Ising model on the 1/5-depleted square lattice, with J₁, J₁′, J₂ and h

The infinite 1/5-depleted square lattice consists of the integer points (x, y) with x + 2y not divisible by 5, with metric R² = x² + y². Each site has a spin σ = ±1, and H = Σ J σᵢσⱼ − Σ h σᵢ, counting each pair once, with couplings labelled by symmetry class.

class | R² | example | pairs per site
1 | 1 | (1,0) to (2,0) | 1
1′ | 1 | (0,1) to (1,1) | 1/2
2 | 2 | (1,0) to (0,1), ends share no class-1 neighbours | 1

Bound the ground-state energy per site, E₀, for (J₁, J₁′, J₂, h) = (4, 4, 2, 7), (3, −1, −1, 3) and (−6, −3, 1, 1).

With spatial averages M = ⟨σ⟩ and C = ⟨σᵢσⱼ⟩, the energy per site is E = J₁C₁ + (1/2)J₁′C₁′ + J₂C₂ − hM. An inequality that holds in every state of a small cluster can be averaged over all the cluster's symmetry images. That makes it a linear constraint on these moments in any configuration, periodic or not. Below, a, b, c, … are the values on a cluster's sites, in order, and brackets give the classes of their pairs. Each step adds a constraint that the last optimum violates, and minimizes E again. The steps were picked from a wider search, with the final certificate known.

For (4, 4, 2, 7), E = −7M + 4C₁ + 2C₁′ + 2C₂. Term by term, E ≥ −15 at the moments (M, C₁, C₁′, C₂) = (1, −1, −1, −1).
On the pair a (1,0), b (2,0) [in class 1], L₁ = ⟨(1−a)(1−b)⟩ = 1 − 2M + C₁ ≥ 0. It was −2 at the last optimum; now linear programming gives E ≥ −8 at (0, −1, −1, −1).
On the right triangle a (1,0), b (0,1), c (1,1) [ac in class 1; bc in 1′; ab in 2], ⟨(a+b+c)²⟩ = 3 + 2C₁ + 2C₁′ + 2C₂ ≥ 1, as the sum is odd, so L₂ = 1 + C₁ + C₁′ + C₂ ≥ 0. It was −2; now E ≥ −7 at (1, 1, −1, −1).
On (1,0), (0,1) [in class 2], L₃ = ⟨(1−a)(1−b)⟩ = 1 − 2M + C₂ ≥ 0. It was −2; now E ≥ −11/2 at (1/2, 0, −1, 0).
On (0,1), (1,1) [in class 1′], L₄ = ⟨(1−a)(1−b)⟩ = 1 − 2M + C₁′ ≥ 0. It was −1; now E ≥ −5 at (1/3, −1/3, −1/3, −1/3).
The certificate is E + 5 = (5/2)L₁ + (3/2)L₂ + (1/2)L₃ + (1/2)L₄, in which no term is negative. From above, a search of periodic cells suggests σ = −1 only where 2x − y ≡ 1, 4, 8, 12 mod 15 (12-site cell). Per cell 8 of 12, 4 of 6 and 8 of 12 pairs are antiparallel, which matches the optimum, so E₀ = −5.
Relative to the ordering energy (a uniformly random configuration’s energy minus this one’s), 5, the gap went 200%, 60%, 40%, 10%, 0, and dropping one constraint reopens it to 50% (L₁), 60% (L₂), 10% (L₃) or 10% (L₄). For general couplings the multipliers are (4J₁ − J₁′ − 2J₂ + h)/6 on L₁, (2J₁ + J₁′ + 2J₂ − h)/6 on L₂, (4J₂ + h − 2J₁ − J₁′)/6 on L₃ and (2J₁′ + h − 2J₁ − 2J₂)/6 on L₄. Varying h alone, the proof holds for 4 ≤ h ≤ 16. Below 4 the structure is beaten by σ = −1 only where 2x − y ≡ 2, 3 mod 5 (4-site cell), with moments (0, −1, 1, −1). Above 16 it is beaten by σ = +1 everywhere, with moments (1, 1, 1, 1).

For (3, −1, −1, 3), E = −3M + 3C₁ − (1/2)C₁′ − C₂. With L₁ to L₄, E ≥ −9/2 at (0, −1, 1, 1).
On the sites of L₂, (a−b+c)² ≥ 1 gives L₅ = 1 + C₁ − C₁′ − C₂ ≥ 0. It was −2; now E ≥ −7/2 at (0, −1, −1, 1).
The certificate is E + 7/2 = (3/2)L₁ + (1/2)L₅ + (1 + C₁) + (1/2)(1 − C₂). Take σ = −1 only where x + y ≡ 0 mod 2 (8-site cell). Per cell 8 of 8, 4 of 4 and 0 of 8 pairs are antiparallel, which matches the optimum, so E₀ = −7/2.
Relative to the ordering energy, 7/2, the gap went 29%, 0, and dropping one constraint reopens it to 29% (L₁) or 29% (L₅). The simpler choice of σ = −1 only where 2x − y ≡ 2, 3 mod 5 (4-site cell) has moments (0, −1, 1, −1), so the certificate's nonzero term is 1 − C₂ = 2, and it lies (1/2)·2 = 1 above the lower bound.

For (−6, −3, 1, 1), E = −M − 6C₁ − (3/2)C₁′ + C₂. With L₁ to L₅, E ≥ −17/2 at (0, 1, 1, −1).
On the sites of L₂, (a+b−c)² ≥ 1 gives L₆ = 1 − C₁ − C₁′ + C₂ ≥ 0. It was −2; now E ≥ −15/2 at (1, 1, 1, 1).
The certificate is E + 15/2 = (1/2)L₃ + (1/2)L₆ + (11/2)(1 − C₁) + (1 − C₁′). Take σ = +1 everywhere. Per cell 0 of 4, 0 of 2 and 0 of 4 pairs are antiparallel, which matches the optimum, so E₀ = −15/2.
Relative to the ordering energy, 15/2, the gap went 13%, 0, and dropping one constraint reopens it to 13% (L₆). Dropping just L₃ costs nothing. As M = 1 − (1/2)L₃ + (1/2)L₆ − (1/2)(1 − C₁) − (1/2)(1 − C₁′), and M ≤ 1 always, any configuration within ε of E₀ has 1 − ε ≤ M ≤ 1.

The searches whose results were kept took 0.3 s.